Counting the bound states of a well between two plateaus

A particle on the line has H = −d²/dx² + V with V = −2 tanh⁴x + 8 tanh²x + 4 tanh x (ħ²/2m = 1). How many levels E₀ < E₁ < … lie below the continuum? Also enclose the highest of them.

Bounds are rounded outwards (lower ones down, upper ones up). Gaps and percentages come from the rounded numbers as printed.

Put t = tanh x ∈ (−1, 1), so that t′ = 1 − t² and V = −2t⁴ + 8t² + 4t, which tends to 2 on the left and 10 on the right. The continuum starts at 2, which is also the min–max value of any level that doesn't exist.

The Rosen–Morse potential V₀ = 6t² + 4t has levels eₙ = 6 − (2 − n)² − 4/(2 − n)² while 2 − n > √2, and a continuum from 2. Since
  V − V₀ = 2t² − 2t⁴ = 2t²(1 − t²) ≥ 0
min–max gives E₁ ≥ 2. So there is at most one level.

Take ψ = φ = e^(−x) sech²x, so that ψ′/φ = −2t − 1. Averaging over the normalized φ², (n + 4)⟨tⁿ⁺¹⟩ = n⟨tⁿ⁻¹⟩ − 2⟨tⁿ⟩, so ⟨t⟩ = −1/2, ⟨t²⟩ = 2/5 and ⟨t⁴⟩ = 9/35. Then
  kinetic = ⟨4t² + 4t + 1⟩ = 8/5 − 2 + 1 = 3/5
  potential = ⟨−2t⁴ + 8t² + 4t⟩ = −18/35 + 16/5 − 2 = 24/35
and E₀ ≤ 3/5 + 24/35 = 9/7 < 1.286. That is below 2, so the count is exactly one.

For real W(x), integrating ‖ψ′ + Wψ‖² by parts gives H = A†A + U, with A = d/dx + W and U = V + W′ − W². As A†A ≥ 0, E₀ ≥ inf U, and a number lies under U if the difference can be written with no negative term. With W = bt + a, U = −2t⁴ + (−b² − b + 8)t² + (4 − 2ab)t + b − a², and inf U is largest near a = 0.862 and b = 1.84. For W = 2t + 1,
  W′ = 2 − 2t² and W² = 4t² + 4t + 1
  U = −2t⁴ + 2t² + 1
  U − 1 = 2t² − 2t⁴ = 2t²(1 − t²) ≥ 0
so E₀ ≥ 1.

So 1.000 ≤ E₀ ≤ 1.286, a gap of 40% of its binding energy (0.719). Numerically (uncertified) E₀ ≈ 1.2808. On the same scale the lower bound misses it by 39%, and the upper by 0.72%.